Ising model on the stuffed honeycomb lattice, with J₁, J₁′, J₂′, J₃′ and h

The infinite stuffed honeycomb lattice consists of the integer points (x, y), of type A where x − y is divisible by 3 and B elsewhere, with metric R² = x² + xy + y². Each site has a spin σ = ±1, and H = Σ J σᵢσⱼ − Σ h σᵢ, counting each pair once, with couplings labelled by symmetry class.

class | R² | example | pairs per site
1 | 1 | (0,0) to (1,0), A–B | 2
1′ | 1 | (1,0) to (0,1), B–B | 1
2′ | 3 | (0,0) to (1,1), A–A | 1
3′ | 4 | (−1,0) to (1,0), B–B | 1

Bound the ground-state energy per site, E₀, for (J₁, J₁′, J₂′, J₃′, h) = (4, 4, 1, 1, 1), (3, −2, 3, −2, 2), (10, 11, 4, −1, 32), (6, 6, −3, 2, 1), (6, 6, 3, −1, 9) and (5, −4, 3, 5, 6).

With spatial averages M = ⟨σ⟩ and C = ⟨σᵢσⱼ⟩, the energy per site is E = 2J₁C₁ + J₁′C₁′ + J₂′C₂′ + J₃′C₃′ − (1/3)hM_A − (2/3)hM_B. An inequality that holds in every state of a small cluster can be averaged over all the cluster's symmetry images. That makes it a linear constraint on these moments in any configuration, periodic or not. Below, a, b, c, … are the values on a cluster's sites, in order, and brackets give the classes of their pairs. Each step adds a constraint that the last optimum violates, and minimizes E again. The steps were picked from a wider search, with the final certificate known.

For (4, 4, 1, 1, 1), E = −(1/3)M_A − (2/3)M_B + 8C₁ + 4C₁′ + C₂′ + C₃′. Term by term, E ≥ −15 at the moments (M_A, M_B, C₁, C₁′, C₂′, C₃′) = (1, 1, −1, −1, −1, −1).
On the pair a (−1,0), b (1,0) [types BB; in class 3′], L₁ = ⟨(1−a)(1−b)⟩ = 1 − 2M_B + C₃′ ≥ 0. It was −2 at the last optimum; now linear programming gives E ≥ −43/3 at (1, 0, −1, −1, −1, −1).
On (0,0), (1,1) [types AA; in class 2′], L₂ = ⟨(1−a)(1−b)⟩ = 1 − 2M_A + C₂′ ≥ 0. It was −2; now E ≥ −14 at (0, 0, −1, −1, −1, −1).
On the equilateral triangle a (0,0), b (1,0), c (0,1) [types ABB; ab, ac in class 1; bc in 1′], ⟨(a+b+c)²⟩ = 3 + 4C₁ + 2C₁′ ≥ 1, as the sum is odd, so L₃ = 1 + 2C₁ + C₁′ ≥ 0. It was −2; now E ≥ −6 at (0, 0, −1, 1, −1, −1).
On (2,−1), (0,0), (1,1) [types AAA; all pairs in class 2′], (a+b+c)² ≥ 1 gives L₄ = 1 + 3C₂′ ≥ 0. It was −2; now E ≥ −49/9 at (1/3, 0, −1, 1, −1/3, −1).
The certificate is E + 49/9 = (1/3)L₁ + (1/6)L₂ + 4L₃ + (5/18)L₄ + (2/3)(1 + C₃′), in which no term is negative. From above, a search of periodic cells suggests σ = −1 only at (0,0), (2,0), (0,1), (1,2), with periods (3,0), (0,3) (9-site √3×√3 cell). Per cell 9 of 18, 9 of 9, 6 of 9 and 9 of 9 pairs are antiparallel, and the moments are (1/3, 0, 0, −1, −1/3, −1), so E₀ = −49/9.
Relative to the ordering energy (a uniformly random configuration’s energy minus this one’s), 49/9, the gap went 176%, 163%, 157%, 10%, 0, and dropping one constraint reopens it to 12% (L₁), 4.1% (L₂), 147% (L₃) or 10% (L₄). The simpler choice of σ = −1 only where x − y ≡ 2 mod 3 (3-site cell) has moments (1, 0, 0, −1, 1, −1), so the certificate's nonzero term is L₄ = 4, and it lies (5/18)·4 = 10/9 above the lower bound.

For (3, −2, 3, −2, 2), E = −(2/3)M_A − (4/3)M_B + 6C₁ − 2C₁′ + 3C₂′ − 2C₃′. With L₁ to L₄, E ≥ −113/9 at (1/3, 1, −1, 1, −1/3, 1).
On (0,0), (1,0) [types AB; in class 1], L₅ = ⟨(1−a)(1−b)⟩ = 1 − M_A − M_B + C₁ ≥ 0. It was −4/3; now E ≥ −35/3 at (−1, 1, −1, 1, −1/3, 1).
On the sites of L₂, L₆ = ⟨(1+a)(1+b)⟩ = 1 + 2M_A + C₂′ ≥ 0. It was −4/3; now E ≥ −101/9 at (−1/3, 1/3, −1, 1, −1/3, 1).
On (0,0), (1,0), (1,1) [types ABA; ab, bc in 1; ac in 2′], (a+b+c)² ≥ 1 gives L₇ = 1 + 2C₁ + C₂′ ≥ 0. It was −4/3; now E ≥ −73/9 at (−1/3, 1, −1/3, 1, −1/3, 1).
The certificate is E + 73/9 = (1/9)L₄ + (4/3)L₅ + (1/3)L₆ + (7/3)L₇ + 2(1 − C₁′) + 2(1 − C₃′). Take σ = −1 only at (0,0), (2,2), with periods (3,0), (0,3) (9-site √3×√3 cell). Per cell 12 of 18, 0 of 9, 6 of 9 and 0 of 9 pairs are antiparallel, which matches the optimum, so E₀ = −73/9.
Relative to the ordering energy, 73/9, the gap went 55%, 44%, 38%, 0, and dropping one constraint reopens it to 2.7% (L₄), 11% (L₅) or 38% (L₇). Dropping just L₆ costs nothing. For general couplings the multipliers are (6J₂′ + h − 6J₁)/18 on L₄, 2h/3 on L₅, h/6 on L₆, (3J₁ − h)/3 on L₇, −J₁′ on (1 − C₁′) and −J₃′ on (1 − C₃′). Varying J₂′ alone, the proof holds for J₂′ ≥ 8/3. Below 8/3 the structure is beaten by σ = −1 on type A and σ = +1 on type B, with moments (−1, 1, −1, 1, 1, 1).

For (10, 11, 4, −1, 32), E = −(32/3)M_A − (64/3)M_B + 20C₁ + 11C₁′ + 4C₂′ − C₃′. With L₁ to L₇, E ≥ −104/3 at (0, 1, 0, −1, −1/3, 1).
On (1,0), (0,1) [types BB; in class 1′], L₈ = ⟨(1−a)(1−b)⟩ = 1 − 2M_B + C₁′ ≥ 0. It was −2; now E ≥ −70/3 at (1/3, 1/3, −1/3, −1/3, −1/3, 1).
On the rhombus a (0,0), b (1,0), c (0,1), d (1,1) [types ABBA; ab, ac, bd, cd in 1; bc in 1′; ad in 2′], ⟨(a+b+c+d−1)²⟩ = 5 − 4M_A − 4M_B + 8C₁ + 2C₁′ + 2C₂′ ≥ 1, so L₉ = 2 − 2M_A − 2M_B + 4C₁ + C₁′ + C₂′ ≥ 0. It was −4/3; now E ≥ −56/3 at (1, 0, 0, −1, 1, 1).
On a (2,0), b (0,2), c (0,1), d (1,0) [types BBBB; bc, cd, da in 1′; ab in 3′], one of a = b, b ≠ c, c ≠ d, d ≠ a must fail. Their failure rates obey (1 − C₃′)/2 + 3(1 + C₁′)/2 ≥ 1, or L₁₀ = 2 + 3C₁′ − C₃′ ≥ 0. It was −2; now E ≥ −18 at (1/3, 1/3, −1/3, −1/3, 1, 1).
On a (1,−1), b (−1,0), c (0,0), d (1,0), e (0,1) [types BBABB; ac, bc, cd, ce in 1; ad, de in 1′; ab, ae, be in a further class 2, with R² = 3; bd in 3′], ⟨(2a−b+2c+3d+2e−3)²⟩ = 31 − 12M_A − 36M_B + 24C₁ + 24C₁′ − 6C₃′ ≥ 1, so L₁₁ = 5 − 2M_A − 6M_B + 4C₁ + 4C₁′ − C₃′ ≥ 0. It was −4/3; now E ≥ −17 at (1/2, 1/2, 0, 0, 0, 1).
The certificate is E + 17 = (1/12)L₂ + L₅ + (15/4)L₈ + (47/12)L₉ + (5/6)L₁₁ + (1/6)(1 − C₃′). Take σ = −1 only at (0,0), (2,0), (0,2), with periods (2,2), (−2,4) (12-site 2×2 cell). Per cell 12 of 24, 6 of 12, 6 of 12 and 0 of 12 pairs are antiparallel, which matches the optimum, so E₀ = −17.
Relative to the ordering energy, 17, the gap went 104%, 37%, 9.8%, 5.9%, 0, and dropping one constraint reopens it to 0.65% (L₂), 5.9% (L₅), 9.4% (L₈), 29% (L₉) or 5.9% (L₁₁). As M_A = 1/2 − (3/8)L₂ − (1/2)L₅ + (5/8)L₈ + (3/8)L₉ − (1/4)L₁₁ + (1/4)(1 − C₃′), any configuration within ε of E₀ has 1/2 − (9/2)ε ≤ M_A ≤ 1/2 + (3/2)ε.

For (6, 6, −3, 2, 1), E = −(1/3)M_A − (2/3)M_B + 12C₁ + 6C₁′ − 3C₂′ + 2C₃′. With L₁ to L₁₁, E ≥ −34/3 at (1, 0, 0, −1, 1, −1).
The certificate is E + 34/3 = (1/3)L₁ + 6L₃ + (1/3)(1 − M_A) + 3(1 − C₂′) + (5/3)(1 + C₃′). Take σ = −1 only where x − y ≡ 2 mod 3 (3-site cell). Per cell 3 of 6, 3 of 3, 0 of 3 and 3 of 3 pairs are antiparallel, which matches the optimum, so E₀ = −34/3.
Relative to the ordering energy, 34/3, dropping one constraint reopens the gap to 100% (L₃). Dropping just L₁ costs nothing. For general couplings the multipliers are (3J₁′ + h − 3J₁)/3 on L₁, J₁′ on L₃, 2J₁ − 2J₁′ on L₅, (6J₁′ + h − 6J₁)/3 on (1 − M_A), −J₂′ on (1 − C₂′) and (3J₁ − 3J₁′ + 3J₃′ − h)/3 on (1 + C₃′). Varying J₁′ alone, the proof holds for 35/6 ≤ J₁′ ≤ 6.

For (6, 6, 3, −1, 9), E = −3M_A − 6M_B + 12C₁ + 6C₁′ + 3C₂′ − C₃′. With L₁ to L₁₁, E ≥ −9 at (−1/3, 1/3, −1/3, −1/3, −1/3, 1).
On the centred triangle a (2,−1), b (0,0), c (1,0), d (1,1) [types AABA; ac, bc, cd in 1; ab, ad, bd in 2′], ⟨(a+b+c+d+1)²⟩ = 5 + 6M_A + 2M_B + 6C₁ + 6C₂′ ≥ 1, so L₁₂ = 2 + 3M_A + M_B + 3C₁ + 3C₂′ ≥ 0. It was −2/3; now E ≥ −87/10 at (−7/30, 3/10, −1/3, −1/3, −1/5, 1).
On a (1,0), b (2,0), c (0,1), d (1,1), e (0,2) [types BBBAB], add these lines, whose means follow the arrows:
  −2d → −2M_A
  −(b + e) − 2(a + c) → −6M_B
  2(ad + cd) + bd + de → 6C₁
  2(ab + ac + ce) → 6C₁′
  −2be → −2C₃′
Over 2⁵ states the least sum is −6, so L₁₃ = 3 − M_A − 3M_B + 3C₁ + 3C₁′ − C₃′ ≥ 0. It was −2/3; now E ≥ −49/6 at (−1/6, 1/4, −1/4, −1/2, −1/3, 1/6).
On a (2,−1), b (0,0), c (1,0), d (2,0), e (0,1), f (1,1) [types AABBBA], add:
  −f → −M_A
  −(c + d + e) → −3M_B
  ac + ad + bc + be + cf + df + ef → 7C₁
  cd + ce → 2C₁′
  ab + af + bf → 3C₂′
Over 2⁶ states the least sum is −4, so L₁₄ = 4 − M_A − 3M_B + 7C₁ + 2C₁′ + 3C₂′ ≥ 0. It was −1/3; now E ≥ −8 at (0, 1/6, −1/6, −2/3, −1/3, 0).
The certificate is E + 8 = (5/4)L₃ + (1/4)L₄ + (3/4)L₉ + L₁₃ + (1/2)L₁₄. Take σ = −1 only where x + y ≡ 0 mod 2 (6-site cell). Per cell 8 of 12, 4 of 6, 4 of 6 and 0 of 6 pairs are antiparallel, and the moments are (0, 0, −1/3, −1/3, −1/3, 1), so E₀ = −8.
Relative to the ordering energy, 8, the gap went 13%, 8.8%, 2.1%, 0, and dropping one constraint reopens it to 19% (L₃), 6.3% (L₉), 6.3% (L₁₃) or 2.1% (L₁₄). Dropping just L₄ costs nothing. The simpler choice of σ = −1 on type A and σ = +1 on type B has moments (−1, 1, −1, 1, 1, 1), so the certificate's nonzero term is L₄ = 4, and it lies (1/4)·4 = 1 above the lower bound.

For (5, −4, 3, 5, 6), E = −2M_A − 4M_B + 10C₁ − 4C₁′ + 3C₂′ + 5C₃′. With L₁ to L₁₄, E ≥ −16 at (0, 0, −1, 1, 1, −1).
On (−1,0), (0,0), (1,0) [types BAB; ab, bc in 1; ac in 3′], (a+b+c)² ≥ 1 gives L₁₅ = 1 + 2C₁ + C₃′ ≥ 0. It was −2; now E ≥ −12 at (1/3, 1/3, −1/3, 1, −1/3, −1/3).
On a (0,1), b (0,2), c (2,0), d (1,0) [types BBBB; ab, cd, da in 1′; bc in 3′], one of a = b, b ≠ c, c = d, d = a must fail. Their failure rates obey 3(1 − C₁′)/2 + (1 + C₃′)/2 ≥ 1, or L₁₆ = 2 − 3C₁′ + C₃′ ≥ 0. It was −4/3; now E ≥ −88/9 at (1/9, 1/3, −1/3, 5/9, −1/3, −1/3).
On a (1,−1), b (2,−1), c (−1,0), d (0,0), e (1,0), f (2,0), g (−1,1), k (0,1), l (1,1), m (−1,2), o (0,2) [types BABABBBBAAB], add:
  −2(b + d + l + m) → −8M_A
  e + k − 3(a + f + g + o) → −10M_B
  5gm + 3(de + dg + el + lo + mo) + 2(ab + ad + bf + dk + fl + kl) → 32C₁
  3ek − 2cg − 3(gk + ko) − 4ef − 6ae → −15C₁′
  3(dm + lm) + 2(bd + bl + dl) → 12C₂′
  5ag + 3fo + 2ce → 10C₃′
  3(af + go) − (ak + fk) − 2(ac + eg) → 0, in class 2
  2(bk + em) − (al + df) − 2cm → 0, in a further class 3, with R² = 4
  am − fm → 0, in a further class 4, with R² = 7
Over 2¹¹ states the least sum is −27, so L₁₇ = 27 − 8M_A − 10M_B + 32C₁ − 15C₁′ + 12C₂′ + 10C₃′ ≥ 0. It was −32/9; now E ≥ −82/9 at (1/3, 1/6, −1/6, 4/9, −1/3, −2/3).
On a cluster of 16 sites, optimized weights (not listed), checked on all 2¹⁶ states, give L₁₈ = 18 − 6M_A − 6M_B + 22C₁ − 9C₁′ + 9C₂′ + 8C₃′ ≥ 0. It was −1; now E ≥ −80/9 at (1/3, 1/3, −1/3, 5/9, 1/9, −1/3).
The certificate is E + 80/9 = (11/12)L₁ + (11/9)L₁₅ + (1/4)L₁₆ + (1/12)L₁₇ + (2/9)L₁₈. Take σ = −1 only where x − y ≡ 0, 4, 5 mod 9 (9-site cell). Per cell 12 of 18, 2 of 9, 4 of 9 and 6 of 9 pairs are antiparallel, which matches the optimum, so E₀ = −80/9.
Relative to the ordering energy, 80/9, the gap went 80%, 35%, 10%, 2.5%, 0, and dropping one constraint reopens it to 13% (L₁), 18% (L₁₅), 5.0% (L₁₆), 2.0% (L₁₇) or 2.5% (L₁₈). For general couplings the multipliers are (J₁′ + J₂′ + 3J₃′ + 2h − 3J₁)/12 on L₁, (h − 2J₂′)/3 on L₅, (12J₁ + 2J₁′ − 14J₂′ + 6J₃′ − 3h)/18 on L₁₅, (J₃′ − J₁ − J₁′ − J₂′)/4 on L₁₆, (3J₁ − J₁′ − J₂′ − 3J₃′)/12 on L₁₇ and (J₁′ + 2J₂′ + 3J₃′ − 3J₁)/9 on L₁₈. Varying h alone, the proof holds for 6 ≤ h ≤ 40/3.

The searches whose results were kept took 2 s.